Stark shift of oxazole-4-carbaldehyde at 2 kV/cm

Treat oxazole-4-carbaldehyde (SMILES O=Cc1cocn1), with the dihedral N–C–C–O near 180°, as a rigid rotor with principal axes a, b and c, ignoring nuclear spin and any torsion or inversion (whose tunnelling can average away a component of a real dipole). Its calculated dipole (B3LYP/def2-SVPD) is 2.94 D along the a axis and 0.29 D along the b axis. With no angular momentum about the field, a state is a function of the field's direction n = (x, y, z) in the frame (a, b, c). In GHz, with its rounded rotational constants, a coupling of 0.5034 per D·kV/cm and L = −i n×∇ on the unit sphere,

H = 8.49 L_x² + 2.04 L_y² + 1.65 L_z² − 2.96x − 0.29y.

Bound its lowest eigenvalue E, and how well 2 kV/cm orients the dipole. All claims are about this model, not about experiment.

Bounds, including derived ones and any figure marked "at least", are rounded outwards (lower ones down, upper ones up), and the field term's minimum is rounded down. Gaps and percentages come from the printed bounds.

The field term alone gives E ≥ −2.97418. To use the kinetic energy, take Barta's bound E ≥ min Hψ/ψ with ψ = exp(k·n). The linear part of this local energy is (3.69k_x − 2.96)x + (10.14k_y − 0.29)y, when k_z = 0, and the rest is −8.49(n×k)_x² − 2.04(n×k)_y² − 1.65(n×k)_z². Cancelling the linear part, with k ≈ (0.802, 0.0286, 0), proves E ≥ −1.320. The better choice k = (0.6, 0.025, 0) has

Hψ/ψ ≈ −0.746x − 0.0365y − 0.001x² + 0.0495xy − 0.594y² − 0.7397z².

Add 0.74(x² + y² + z² − 1), which is zero, and complete the squares:

0.739(x + 0.03349y − 0.5048)² + 0.1452(y − 0.03966)² + 0.0002938z² − 0.9285.

Done in exact fractions, this gives E ≥ −0.929.

From above, k = (0.7, 0.03, 0) has |⟨n⟩| = coth 2|k| − 1/(2|k|) = 0.415510, with |k| = 0.700643, and energy (0.415510/0.700643)(1.845·0.7² + 5.07·0.03² − 2.96·0.7 − 0.29·0.03). Hence E ≤ −0.6950.

For a convergent ladder, keep the spherical harmonics up to J, and within the rest replace the field term by its minimum, about −2.97418. That lowers H and leaves only shell J + 1 coupled; higher shells lie above 1.65(J + 2)(J + 3) − 2.97418. At J = 0 the coupled levels solve E = −2.96²/[3(0.716 − E)] − 0.29²/[3(7.166 − E)], the rest of shell 1 lies at 7.556, and the bound is the least of all these.

J | lower | Ritz (upper) | gap/|E| | time
0 | −1.4 | 0 | 200% | 6 ms
1 | −0.710 | −0.672 | 5.4% | 5 ms
2 | −0.69992 | −0.69963 | 0.041% | 6 ms
3 | −0.69987564 | −0.69987493 | 0.00010% | 6 ms
4 | −0.69987558 | −0.69987557 | 1.4×10⁻⁶% | 10 ms

So the exponentials miss E by 33% from below and 0.70% from above, and the ladder passes them at J = 1 and J = 2. Second-order perturbation theory, −(2.96²/3.69 + 0.29²/10.14)/3 = −0.7942, is too low by at least 0.094. Harmonic libration about the field, with quanta 3.133 and 3.535, gives half their sum less 2.97418, or 0.3598, too high by at least 1.0. Taken alone, the dipole along a gives [−0.69752, −0.69751] and the dipole along b gives [−0.0027642, −0.0027641]; their sum is too low by at least 0.00039.

E is concave in the field, and its slope against the relative field is −√(2.96² + 0.29²)⟨cos⟩, for the angle between dipole and field. At 1.98 and 2.02 kV/cm it is at least −0.68737 and −0.712462, against at most −0.699875 midway. So (−0.68737 + 0.699875)/0.01 ≤ √(2.96² + 0.29²)⟨cos⟩ ≤ (−0.699875 + 0.712462)/0.01, and for oxazole-4-carbaldehyde ⟨cos⟩ lies in [0.4204, 0.4233]. The last Ritz state has ⟨n⟩ = (0.422, 0.016, 0), uncertified, for a dipole along (0.995, 0.098, 0). The next eigenvalue of this H, 3.69 above E without a field, lies in [4.065734, 4.065736] by the last row's matrices, which is 4.76560 to 4.76562 above it.

Gaps and ratios use the printed bounds unless stated. Intermediate decimals and uncertified values are each rounded from full precision, but the libration estimate uses the printed ones. The comparisons with E use the table's best bounds, which are tighter than the worked exponentials'.